A one-dimensional cluster A₃B₃ with contact forces

The real line holds three bosons A of mass 5 and three bosons B of mass 1. H = Σpᵢ²/2mᵢ + Σgᵢⱼδ(xᵢ − xⱼ) over 15 pairs (ħ = 1), where g(AA) = −2, g(AB) = −2 and g(BB) = −1. Is A₃B₃ stable, and where is the bottom E of its spectrum?

Decimal bounds, including those on the margin of stability, are rounded outwards (lower ones down, upper ones up). Percentages come from the printed bounds.

A pair of reduced mass μ has the cusp exp(−κ|x|), with κ = −μg: κ(AA) = 2 × 5/2 = 5, κ(AB) = 2 × 5/6 = 5/3 and κ(BB) = 1 × 1/2 = 1/2. So A₂ is bound at −½ × 5 × 2 = −5, AB is bound at −½ × 5/3 × 2 = −5/3 and B₂ is bound at −½ × 1/2 × 1 = −1/4.

Hall–Post: the internal kinetic energy is the sum of the pairs' relative ones with weights (mᵢ + mⱼ)/18, and each weight divides that pair's energy. That gives E ≥ −3 × 5/(5/9) − 9 × (5/3)/(1/3) − 3 × (1/4)/(1/9) = −315/4 = −78.7500.

Barta: E is at least the least Hψ/ψ of any positive ψ. The product ψ of the 15 cusps cancels every δ, and decays in each gap at the rate a = Σκ of the pairs spanning it. With vᵢ = −∂ᵢ ln ψ/mᵢ, the ten orderings up to reflection have
ordering | a | v | Hψ/ψ = −Σ½mv² | probability, rounded to sum to 1
AAABBB | 15, 20, 15, 11, 6 | −3, −1, 1, 4, 5, 6 | −66 | 0.1219
AABABB | 15, 20, 58/3, 11, 6 | −3, −1, 2/3, 5/3, 5, 6 | −188/3 | 0.0945
AABBAB | 15, 20, 58/3, 53/3, 6 | −3, −1, 2/3, 5/3, 7/3, 6 | −524/9 | 0.0589
AABBBA | 15, 20, 58/3, 53/3, 15 | −3, −1, 2/3, 5/3, 8/3, 3 | −158/3 | 0.0236
ABAABB | 15, 53/3, 58/3, 11, 6 | −3, −8/3, −1/3, 5/3, 5, 6 | −574/9 | 0.1070
ABABAB | 15, 53/3, 58/3, 53/3, 6 | −3, −8/3, −1/3, 5/3, 7/3, 6 | −178/3 | 0.0666
ABABBA | 15, 53/3, 58/3, 53/3, 15 | −3, −8/3, −1/3, 5/3, 8/3, 3 | −484/9 | 0.0267
ABBAAB | 15, 53/3, 58/3, 53/3, 6 | −3, −8/3, −5/3, 1/3, 7/3, 6 | −178/3 | 0.0666
BAAABB | 6, 53/3, 58/3, 11, 6 | −6, −7/3, −1/3, 5/3, 5, 6 | −208/3 | 0.2676
BAABAB | 6, 53/3, 58/3, 53/3, 6 | −6, −7/3, −1/3, 5/3, 7/3, 6 | −584/9 | 0.1666
The least value, in BAAABB, proves E ≥ −208/3 ≥ −69.3334. The probabilities go as 1/Πa, and averaging with their unrounded values gives E ≤ −64.1675.

The v need not be a gradient. Squaring ∂ᵢ + mᵢvᵢ proves E ≥ −max Σ½mv² whenever the separation speeds of two neighbours, before and after their exchange, add up to at least −2g: 4 for AA, 4 for AB and 2 for BB. The optimum rounds to this, with v reversed and negated in mirror images.
ordering | v | Σ½mv²
AAABBB | −2.98, −0.98, 1.02, 3.91, 4.91, 5.91 | 64.36515
AABABB | −3.07, −1.07, 0.74, 1.85, 4.88, 5.88 | 64.44895
AABBAB | −3.15, −1.15, 0.68, 1.68, 2.65, 5.83 | 64.3056
AABBBA | −3.22, −1.22, 0.63, 1.63, 2.63, 3.45 | 64.3836
ABAABB | −3.15, −2.43, −0.24, 1.76, 4.82, 5.82 | 64.1991
ABABAB | −3.24, −2.5, −0.33, 1.65, 2.59, 5.8 | 64.59275
ABABBA | −3.31, −2.55, −0.4, 1.6, 2.6, 3.39 | 64.43175
ABBAAB | −3.31, −2.53, −1.53, 0.49, 2.49, 5.73 | 64.2781
BAAABB | −5.61, −2.33, −0.33, 1.67, 4.75, 5.75 | 64.3653
BAABAB | −5.68, −2.42, −0.42, 1.58, 2.5, 5.72 | 64.4456
In BAAABB, for instance, BA has 3.28 + 0.72 = 4 with ABAABB, AA has 2 × 2 = 4, AB has 3.08 + 0.92 = 4 with BAABAB and BB has 2 × 1 = 2. Hence E ≥ −64.59275.

For an upper bound, let the rate in a gap depend freely on the two groups that it separates: a = 15.5 for A–A₂B₃, 5.8 for B–A₃B₂, 20.3 for A₂–AB₃, 17.9 for AB–A₂B₂, 10.6 for B₂–A₃B, 14.7 for A₃–B₃ and 19.6 for A₂B–AB₂.
ordering | probability | v | Σ½mv² | contacts Σga
AAABBB | 0.1246 | −3.1, −0.96, 1.12, 4.1, 4.8, 5.8 | 66.21 | −31 − 40.6 − 29.4 − 10.6 − 5.8 = −117.4
AABABB | 0.0934 | −3.1, −0.96, 0.7, 1.8, 4.8, 5.8 | 63.01 | −31 − 40.6 − 39.2 − 21.2 − 5.8 = −137.8
AABBAB | 0.0553 | −3.1, −0.96, 0.7, 1.7, 2.42, 5.8 | 59.48 | −31 − 40.6 − 19.6 − 35.8 − 11.6 = −138.6
AABBBA | 0.0207 | −3.1, −0.96, 0.7, 1.7, 2.4, 3.1 | 54.92 | −31 − 40.6 − 19.6 − 17.9 − 31 = −140.1
ABAABB | 0.1060 | −3.1, −2.4, −0.34, 1.8, 4.8, 5.8 | 63.63 | −31 − 35.8 − 39.2 − 21.2 − 5.8 = −133
ABABAB | 0.0628 | −3.1, −2.4, −0.34, 1.7, 2.42, 5.8 | 60.10 | −31 − 35.8 − 39.2 − 35.8 − 11.6 = −153.4
ABABBA | 0.0235 | −3.1, −2.4, −0.34, 1.7, 2.4, 3.1 | 55.54 | −31 − 35.8 − 39.2 − 17.9 − 31 = −154.9
ABBAAB | 0.0628 | −3.1, −2.4, −1.7, 0.34, 2.42, 5.8 | 60.10 | −31 − 17.9 − 39.2 − 35.8 − 11.6 = −135.5
BAAABB | 0.2832 | −5.8, −2.42, −0.34, 1.8, 4.8, 5.8 | 68.19 | −11.6 − 35.8 − 39.2 − 21.2 − 5.8 = −113.6
BAABAB | 0.1677 | −5.8, −2.42, −0.34, 1.7, 2.42, 5.8 | 64.66 | −11.6 − 35.8 − 39.2 − 35.8 − 11.6 = −134
The unrounded entries give E ≤ −64.2715, and sums of 3, 8 and 24 such functions, which lack in–out correlation between identical particles, give −64.2901, −64.2969 and −64.3013 (0.97 s).

Against E ≤ −64.3013, relative gaps are 22% for Hall–Post, 7.8% for Barta and 0.12% for the unrounded v, whose bound is −64.3762 (40 ms). Uncertified, the optimum's multipliers (and the trial state) give probability 0.297 (0.286) to BAAABB, 0.171 (0.169) to BAABAB and 0.126 (0.125) to AAABBB, the trial state's three likeliest orderings, while ⟨δ⟩ is 7.92 (7.96) for AA, 4.05 (4.03) for AB and 2.77 (2.74) for BB.

The same bound on the fragments gives thresholds of at least −46.7667 for B + A₃B₂, at least −32.3078 for B₂ + A₃B, at least −27.8695 for A + A₂B₃, −21 for A₃ + B₃, at least −19.8960 for AB + A₂B₂, at least −15.0742 for A₂B + AB₂ and at least −13.4040 for A₂ + AB₃. So A₃B₃ is stable, by at least 17.5346, or about 27% of |E|.